Ground-state phase diagram of the hard-core lattice gas on the layered tetragonal lattice

The infinite layered tetragonal lattice consists of the integer points (x, y, z), with metric R² = 2x² + 2y² + 3z². Each site has an occupation n = 0 or 1, and H = Σ V nᵢnⱼ − Σ μ nᵢ, counting each pair once, with couplings labelled by symmetry class. No two particles may form a pair of class 1, 2 or 3.

class | R² | example | pairs per site
1 | 2 | (0,0,0) to (1,0,0) | 2
2 | 3 | (0,0,0) to (0,0,1) | 1
3 | 4 | (0,0,0) to (1,1,0) | 2
5 | 7 | (0,0,0) to (1,1,1) | 4
6 | 8 | (0,0,0) to (2,0,0) | 2

Bound the ground-state energy per site, E₀, for all real V₅, V₆ and μ.

With spatial averages θ = ⟨n⟩ and P = ⟨nᵢnⱼ⟩, the energy per site is E = −μθ + 4V₅P₅ + 2V₆P₆. An inequality that holds in every state of a small cluster can be averaged over all the cluster's symmetry images. That makes it a linear constraint on these moments in any configuration, periodic or not. Below, a, b, c, … are the values on a cluster's sites, in order, and brackets give the classes of their pairs.

On the pair a (0,0,0), b (2,0,0) [in class 6], L₁ = ⟨b(1−a)⟩ = θ − P₆ ≥ 0.
On the triangle a (0,0,0), b (2,0,0), c (1,1,1) [ac, bc in class 5; ab in 6], the integer N = a+b−c has ⟨N⟩ = θ and ⟨N²⟩ = 3θ − 4P₅ + 2P₆, so N(N−1) ≥ 0 gives L₂ = θ − 2P₅ + P₆ ≥ 0.
On the square a (0,0,0), b (1,0,0), c (0,1,0), d (1,1,0) [all pairs excluded], only one particle fits, so L₃ = 1 − 4θ ≥ 0.
On the centred square a (0,−1,0), b (−1,0,0), c (0,0,0), d (1,0,0), e (0,1,0) [ab, ac, ad, bc, be, cd, ce, de excluded; ae, bd in 6], N = a+b+c+d+e has ⟨N⟩ = 5θ and ⟨N²⟩ = 5θ + 4P₆, so (N−1)(N−2) ≥ 0 gives L₄ = 1 − 5θ + 2P₆ ≥ 0.
On a (−1,−1,0), b (0,−1,0), c (−1,0,0), d (0,0,0), e (1,0,0), f (0,1,0), g (1,1,0), k (0,0,1), add these lines, whose means follow the arrows:
  k − (b + c + d + e + f) → −4θ
  −(ak + gk) → −2P₅
  bf + ce → 2P₆
Over 29 allowed states the least sum is −1, so L₅ = 1 − 4θ − 2P₅ + 2P₆ ≥ 0.
On a (0,0,0), b (1,0,0), c (2,0,0), d (0,1,0), e (1,1,0), f (2,1,0), g (0,2,0), k (1,2,0), l (1,1,1), add:
  3l − (b + d + e + f + k) → −2θ
  −2(cl + gl) − 4al → −8P₅
  2(ac + ag) + bk + df → 6P₆
  fl + kl − (bl + dl) → 0, in a further class 4, with R² = 5
Over 45 allowed states the least sum is −1, so L₆ = 1 − 2θ − 8P₅ + 6P₆ ≥ 0.
On a (0,−1,0), b (−1,0,0), c (0,0,0), d (1,0,0), e (0,1,0), f (1,1,0), g (0,0,1), k (1,0,1), l (0,1,1), m (1,1,1), add:
  g − (c + d + e + f + k + l + m) → −6θ
  cm + dl + ek + fg → 4P₅
  2(ae + bd) → 4P₆
  ck + cl + dm + em + fk + fl − (dg + eg) − 2(ag + bg) → 0, in class 4
Over 47 allowed states the least sum is −1, so L₇ = 1 − 6θ + 4P₅ + 4P₆ ≥ 0.
On a (0,0,0), b (1,0,0), c (2,0,0), d (0,1,0), e (1,1,0), f (2,1,0), g (0,2,0), k (1,2,0), l (2,2,0), m (1,1,1), add:
  m − (b + d + e + f + k) → −4θ
  −(am + cm + gm + lm) → −4P₅
  ac + ag + bk + cl + df + gl → 6P₆
Over 69 allowed states the least sum is −1, so L₈ = 1 − 4θ − 4P₅ + 6P₆ ≥ 0.

These, with the obvious P₅ ≥ 0 and P₆ ≥ 0, enclose a polytope with 9 vertices. As E is linear, its least value at a vertex bounds E₀ from below.

vertex | k with Lₖ = 0 | θ | P₅ | P₆ | E
I | 1, 2 | 0 | 0 | 0 | 0
II | 1, 2, 3, 5, 6 | 1/4 | 1/4 | 1/4 | (4V₅ + 2V₆ − μ)/4
III | 3, 4, 5 | 1/4 | 1/8 | 1/8 | (2V₅ + V₆ − μ)/4
IV | 1, 3 | 1/4 | 0 | 1/4 | (2V₆ − μ)/4
V | 3, 4, 7 | 1/4 | 0 | 1/8 | (V₆ − μ)/4
VI | 4, 7, 8 | 1/5 | 1/20 | 0 | (V₅ − μ)/5
VII | 2, 6, 8 | 1/6 | 1/12 | 0 | (2V₅ − μ)/6
VIII | 7 | 1/6 | 0 | 0 | −μ/6
IX | 4, 5, 6, 8 | 2/9 | 1/9 | 1/18 | (4V₅ + V₆ − 2μ)/9

Periodic structures realize these:
I: the empty lattice.
II: particles only at (0,0,0), with periods (1,1,1), (1,−1,1), (−1,1,1) (4-site cell, space group I4/mmm).
III: particles only where x + 2y − z ≡ 0 mod 4 (4-site cell, space group C2/m).
IV: particles only at (0,0,0), with periods (1,0,1), (1,0,−1), (0,2,0) (4-site cell, space group Cmmm).
V: particles only where 2x + y + 2z ≡ 0 mod 4 (4-site cell, space group Fmmm).
VI: particles only where x + 2y − z ≡ 0 mod 5 (5-site cell, space group P-1).
VII: particles only where x + 2y + 3z ≡ 0 mod 6 (6-site cell, space group C2/m).
VIII: particles only where 2x + y − 2z ≡ 0 mod 6 (6-site cell, space group P-1).
IX: particles only at (0,0,0), (1,2,0), (0,1,1), (2,2,1), with periods (0,0,2), (3,0,1), (0,3,1) (18-site cell, space group I4/mcm).

As all 9 are realized, the bound is always exact. A realized vertex is a ground state wherever no adjacent vertex (in brackets) is lower, for example:
III: 2V₅ + V₆ ≥ 0 (II), V₅ ≤ 0 (V), μ ≥ 2V₅ + 5V₆ (IX).
IV: μ ≥ 2V₆ (I), V₅ ≥ 0 (II), V₆ ≤ 0 (V).
V: V₅ ≥ 0 (III), V₆ ≥ 0 (IV), 4V₅ + μ ≥ 5V₆ (VI), μ ≥ 3V₆ (VIII).
VI: 5V₆ ≥ 4V₅ + μ (V), 4V₅ + μ ≥ 0 (VII), μ ≥ 6V₅ (VIII), 11V₅ + 5V₆ ≥ μ (IX).
VII: μ ≥ 2V₅ (I), 8V₅ + 6V₆ ≥ μ (II), 4V₅ + μ ≤ 0 (VI), 2V₅ + 2V₆ ≥ μ (IX).
VIII: μ ≥ 0 (I), 3V₆ ≥ μ (V), 6V₅ ≥ μ (VI).
IX: 20V₅ + 14V₆ ≥ μ (II), 2V₅ + 5V₆ ≥ μ (III), μ ≥ 11V₅ + 5V₆ (VI), μ ≥ 2V₅ + 2V₆ (VII).

The last table starts from the box in which each moment has its own range, and admits the Lₖ by cluster size. It counts the region's vertices and those that a structure realizes. The searches whose results were kept took 0.4 s, with candidate clusters and inequalities already listed.

inequalities | vertices | realized | relative volume
none | 8 | 1 | 301
up to 2 sites | 6 | 1 | 150
up to 3 sites | 5 | 1 | 75.2
up to 4 sites | 5 | 3 | 1.18
up to 5 sites | 7 | 4 | 1.05
up to 8 sites | 7 | 5 | 1.03
up to 9 sites | 9 | 7 | 1.01
up to 10 sites | 9 | 9 | 1.00